Local energies for Rydberg atoms with blockade on a hexagon

The bonds ⟨ij⟩ are 1–2, 1–6, 2–3, 3–4, 4–5, 5–6. Each atom is 0 or 1 (excited, at energy δ), and bonded atoms are never both excited. Each allowed flip has amplitude −g. Enclose the lowest eigenvalue E₀ for
  (a) g = 1; δ = 2
  (b) g = 2; δ = 1

Bounds are rounded outwards (lower ones down, upper ones up). Percentages come from the rounded numbers as printed.

(a) No off-diagonal element is positive, so by Perron–Frobenius some ground state is nonnegative and has every symmetry. Up to the site permutations (1 2 3 4 5 6) and (1 3)(4 6), the amplitudes (with their weights) are ψ₁ on 000000 (1), ψ₂ on 100000 (6), ψ₃ on 101000 (6), ψ₄ on 100100 (3), ψ₅ on 101010 (2). The weight w counts the configurations that share an amplitude. H is symmetric for the squared norm Σ wψ², and ⟨H⟩ = Σ wψ(Hψ)/Σ wψ². On the amplitudes, H acts as
  (Hψ)₁ = −6ψ₂
  (Hψ)₂ = −ψ₁ + 2ψ₂ − 2ψ₃ − ψ₄
  (Hψ)₃ = −2ψ₂ + 4ψ₃ − ψ₅
  (Hψ)₄ = −2ψ₂ + 4ψ₄
  (Hψ)₅ = −3ψ₃ + 6ψ₅
The row sums are −6, −2, 1, 2, 3, so E₀ ≥ −6 (Gershgorin).

For any positive ψ, the lowest level is a weighted average of the entry-by-entry ratios Hψ/ψ, as the overlap of ψ with that nonnegative ground state shows. So the least ratio is a lower bound (Barta), while ⟨H⟩ is an upper bound. ψ = (5, 2, 1, 1, 1) gives Hψ = (−12, −4, −1, 0, 3), with ratios −2.4, −2, −1, 0, 3. The least gives E₀ ≥ −12/5 = −2.4, and ⟨H⟩ = (−60 − 48 − 6 + 6)/(25 + 24 + 6 + 3 + 2) = −9/5 = −1.8.

ψ = (14, 5, 2, 2, 1) gives Hψ = (−30, −10, −3, −2, 0), with ratios of about −2.14, −2, −1.5, −1, 0. The least gives E₀ ≥ −15/7 ≥ −2.1429, and ⟨H⟩ = (−420 − 300 − 36 − 12)/(196 + 150 + 24 + 12 + 2) = −2.

ψ = (89, 30, 11, 10, 5) gives Hψ = (−180, −61, −21, −20, −3), with ratios of about −2.02, −2.03, −1.91, −2, −0.6. The least gives E₀ ≥ −61/30 ≥ −2.0334, and ⟨H⟩ = (−16020 − 10980 − 1386 − 600 − 30)/(7921 + 5400 + 726 + 300 + 50) = −9672/4799 ≤ −2.0154.

Hence −2.0334 ≤ E₀ ≤ −2.0154, a gap of 0.89% of the trial energy's depth below the best unsymmetrized configuration (at 0). Numerically (uncertified) E₀ ≈ −2.0166, so the lower bound has 93% of the slack.

(b) Now
  (Hψ)₁ = −12ψ₂
  (Hψ)₂ = −2ψ₁ + ψ₂ − 4ψ₃ − 2ψ₄
  (Hψ)₃ = −4ψ₂ + 2ψ₃ − 2ψ₅
  (Hψ)₄ = −4ψ₂ + 2ψ₄
  (Hψ)₅ = −6ψ₃ + 3ψ₅
The row sums are −12, −7, −4, −2, −3, so E₀ ≥ −12.

ψ = (6, 3, 2, 2, 2) gives Hψ = (−36, −21, −12, −8, −6), with ratios −6, −7, −6, −4, −3. The least gives E₀ ≥ −7, and ⟨H⟩ = (−216 − 378 − 144 − 48 − 24)/(36 + 54 + 24 + 12 + 8) = −405/67 ≤ −6.0447.

ψ = (19, 10, 6, 5, 4) gives Hψ = (−120, −62, −36, −30, −24), with ratios of about −6.32, −6.2, −6, −6, −6. The least gives E₀ ≥ −120/19 ≥ −6.3158, and ⟨H⟩ = (−2280 − 3720 − 1296 − 450 − 192)/(361 + 600 + 216 + 75 + 32) = −1323/214 ≤ −6.1822.

ψ = (89, 46, 27, 23, 18) gives Hψ = (−552, −286, −166, −138, −108), with ratios of about −6.20, −6.22, −6.15, −6, −6. The least gives E₀ ≥ −143/23 ≥ −6.2174, and ⟨H⟩ = (−49128 − 78936 − 26892 − 9522 − 3888)/(7921 + 12696 + 4374 + 1587 + 648) ≤ −6.1840.

Hence −6.2174 ≤ E₀ ≤ −6.1840, a gap of 0.54% of the trial energy's depth below the best unsymmetrized configuration (at 0). Numerically E₀ ≈ −6.1845, so the lower bound has 99% of the slack.